Onsager's bound for Th⁵³⁺

In atomic units and in the continuum, 37 electrons around a fixed charge 90 have H = Σ (pᵢ²/2 − 90/rᵢ) + Σ 1/rᵢⱼ, with 666 pairs. Bound the lowest energy E.

Final and intermediate bounds are rounded outwards (lower ones down, upper ones up), with their coefficients rounded in the safe direction. Gaps and percentages come from the printed numbers.

1. Bare shells. The repulsion is positive and can be dropped. The levels −4050/n², with 2n² places each, fill as 2, 8, 18, 9, so E ≥ −4050·(2 + 8/4 + 18/9 + 9/16) = −212625/8 ≥ −26579.

2. Screened shells. Let v = δ/(e^(δr) − 1). Lowering the centrifugal 1/r² to v² + δv makes −90v solvable (Eckart), with levels −(90/n − nδ/2)²/2 for all ℓ < n. Once n²δ ≥ 180 a level counts as 0, which is higher. Their filled sum is at least
S = −(90 − δ/2)² − 4(45 − δ)² − 9(30 − 3δ/2)² = −24300 + 1260δ − 49δ²/2, if δ ≥ 45/4, which unbinds n = 4 and leaves 9 of the 37 at zero energy.
A cloud with potential Q(1/r − v) turns p²/2 − 90/r into Q/90 of the screened operator plus 1 − Q/90 of the bare one, and each is filled separately.

3. Onsager's inequality. The kernel (1 − e^(−μr))/r < 1/r is positive definite, and completing its square about a potential u(r)/r with u(0) = 0 gives Σ 1/rᵢⱼ ≥ Σ u(rᵢ)/rᵢ − ½∫(u′² + u″²/μ²)dr − 37μ/2. For u = Q(1 − rv) the integral term is Q²(δ + δ³/(5μ²))(15 − π²)/36, and (15 − π²)/36 < 1/7. The best μ/δ is near (4Q²/1295)^(1/3). Here and below, the rows show the best Q from a scan of integers, and a few others.
Q = 18, μ = δ: E ≥ (1/5)S − (4/5)·26579 − (324/7 + 324/(35·1²) + 37·1/2)δ ≥ −26124 + 177.9δ − 4.9δ², at least −24510 for δ = 18.
Q = 27, μ = 1.3δ: E ≥ (3/10)S − (7/10)·26579 − (729/7 + 729/(35·1.3²) + 37·1.3/2)δ ≥ −25896 + 237.4δ − 7.35δ², at least −23980 for δ = 16.
Q = 37, μ = 1.6δ: E ≥ (37/90)S − (53/90)·26579 − (1369/7 + 1369/(35·1.6²) + 37·1.6/2)δ ≥ −25643 + 277.5δ − 10.08δ², at least −23734 for δ = 14.
Q = 40, μ = 1.7δ: E ≥ (4/9)S − (5/9)·26579 − (1600/7 + 1600/(35·1.7²) + 37·1.7/2)δ ≥ −25567 + 284.1δ − 10.89δ², at least −23715 for δ = 13.

4. A trial state. For this bound, take the filling 1s² 2p⁶ 2s² 3d¹⁰ 3s² 3p⁶ 4f⁹, which needn't be the atom's own. Average over determinants and drop exchange. By Newton's theorem each pair repels by at most ⟨1/r⟩ of its later member, so each subshell sees a point charge Z* and can be hydrogenic. Within a nodeless one there is a further factor 1 − C(4n, 2n)/16ⁿ, at most 5/8 for 1s, 0.73 for 2p, 0.78 for 3d and 0.81 for 4f. Some combination of hydrogenic 2p and 3p is orthogonal to the 2p already chosen, and serves as 3p with energy at most −Z*²/18; likewise for 2s and 3s.
1s²: Z* = 90 − 5/16 = 89.6875, energy −2·89.6875²/2 ≤ −8043
2p⁶: Z* = 90 − 2 − 2.5·0.73 = 86.175, energy −6·86.175²/8 ≤ −5569
2s²: Z* = 90 − 8 − 0.5 = 81.5, energy −2·81.5²/8 ≤ −1660
3d¹⁰: Z* = 90 − 10 − 4.5·0.78 = 76.49, energy −10·76.49²/18 ≤ −3250
3s²: Z* = 90 − 20 − 0.5 = 69.5, energy −2·69.5²/18 ≤ −536
3p⁶: Z* = 90 − 22 − 2.5 = 65.5, energy −6·65.5²/18 ≤ −1430
4f⁹: Z* = 90 − 28 − 4·0.81 = 58.76, energy −9·58.76²/32 ≤ −971
The sum gives E ≤ −21459.

Result: −23715 ≤ E ≤ −21459. Relative to the trial state's total binding, 21459, the gaps are 23.9% (no repulsion) and 10.5% (Onsager). Screening with Q = 40 closes 55.9% of the first gap.

Uncertified slack: at Q = 40 and δ = 13 the true one-particle levels are 1s² −3799.4, 2s² −789.7, 2p⁶ −783.6, 3s² −270.4, 3p⁶ −265.3, 3d¹⁰ −254.7, 4s² −121.9, 4p⁶ −118.6, 4d¹ −111.7. They sum to about −19626, against (4/9)S − (5/9)·26579 ≈ −20126, so step 2 loses 500. A numerical mean field with exchange gives −22256, which is 797 below the trial bound. That leaves 959 of the gap 2256 to Onsager's step and that estimate's own error.

Rescaling step 1 shows that a state with kinetic energy T has a nuclear attraction of at most 2√(26579T). In the state of energy E, T = −E ≥ 21459 by the virial theorem, and the repulsion is the attraction less 2T. That falls with T here, so ⟨Σ 1/rᵢⱼ⟩ ≤ 2√(26579·21459) − 2·21459 ≤ 4850.

Second case. Onsager's bound for Fl⁷⁷⁺. 37 electrons around a fixed charge 114 have H = Σ (pᵢ²/2 − 114/rᵢ) + Σ 1/rᵢⱼ, with 666 pairs.

1. Bare shells. The levels −6498/n², with 2n² places each, fill as 2, 8, 18, 9, so E ≥ −6498·(2 + 8/4 + 18/9 + 9/16) = −341145/8 ≥ −42650.

2. Screened shells. Their filled sum is at least
S = −(114 − δ/2)² − 4(57 − δ)² − 9(38 − 3δ/2)² = −38988 + 1596δ − 49δ²/2, if δ ≥ 57/4, which unbinds n = 4 and leaves 9 of the 37 at zero energy.

3. Onsager's inequality. The kernel (1 − e^(−μr))/r < 1/r is positive definite, and completing its square about a potential u(r)/r with u(0) = 0 gives Σ 1/rᵢⱼ ≥ Σ u(rᵢ)/rᵢ − ½∫(u′² + u″²/μ²)dr − 37μ/2. The best μ/δ is near (4Q²/1295)^(1/3).
Q = 18, μ = δ: E ≥ (3/19)S − (16/19)·42650 − (324/7 + 324/(35·1²) + 37·1/2)δ ≥ −42080 + 177.9δ − 3.869δ², at least −40040 for δ = 23.
Q = 27, μ = 1.3δ: E ≥ (9/38)S − (29/38)·42650 − (729/7 + 729/(35·1.3²) + 37·1.3/2)δ ≥ −41790 + 237.4δ − 5.803δ², at least −39370 for δ = 20.
Q = 37, μ = 1.6δ: E ≥ (37/114)S − (77/114)·42650 − (1369/7 + 1369/(35·1.6²) + 37·1.6/2)δ ≥ −41470 + 277.5δ − 7.952δ², at least −39060 for δ = 17.
Q = 41, μ = 1.7δ: E ≥ (41/114)S − (73/114)·42650 − (1681/7 + 1681/(35·1.7²) + 37·1.7/2)δ ≥ −41340 + 285.7δ − 8.812δ², at least −39030 for δ = 16.

4. A trial state.
1s²: Z* = 114 − 5/16 = 113.6875, energy −2·113.6875²/2 ≤ −12924
2p⁶: Z* = 114 − 2 − 2.5·0.73 = 110.175, energy −6·110.175²/8 ≤ −9103
2s²: Z* = 114 − 8 − 0.5 = 105.5, energy −2·105.5²/8 ≤ −2782
3d¹⁰: Z* = 114 − 10 − 4.5·0.78 = 100.49, energy −10·100.49²/18 ≤ −5610
3s²: Z* = 114 − 20 − 0.5 = 93.5, energy −2·93.5²/18 ≤ −971
3p⁶: Z* = 114 − 22 − 2.5 = 89.5, energy −6·89.5²/18 ≤ −2670
4f⁹: Z* = 114 − 28 − 4·0.81 = 82.76, energy −9·82.76²/32 ≤ −1926
The sum is −35986, and rounding up, E ≤ −35980.

Result: −39030 ≤ E ≤ −35980. Relative to the trial state's total binding, 35980, the gaps are 18.5% (no repulsion) and 8.5% (Onsager). Screening with Q = 41 closes 54.3% of the first gap.

Uncertified slack: at Q = 41 and δ = 16 the true one-particle levels are 1s² −6182, 2s² −1342, 2p⁶ −1335, 3s² −492, 3p⁶ −486, 3d¹⁰ −473, 4s² −235, 4p⁶ −231, 4d¹ −222. They sum to about −33766, against (41/114)S − (73/114)·42650 ≈ −34405, so step 2 loses 639. A numerical mean field with exchange gives −37073, which is 1093 below the trial bound. That leaves 1318 of the gap 3050 to Onsager's step and that estimate's own error.

Rescaling step 1 shows that a state with kinetic energy T has a nuclear attraction of at most 2√(42650T). In the state of energy E, T = −E ≥ 35980 by the virial theorem, and the repulsion is the attraction less 2T. That falls with T here, so ⟨Σ 1/rᵢⱼ⟩ ≤ 2√(42650·35980) − 2·35980 ≤ 6390.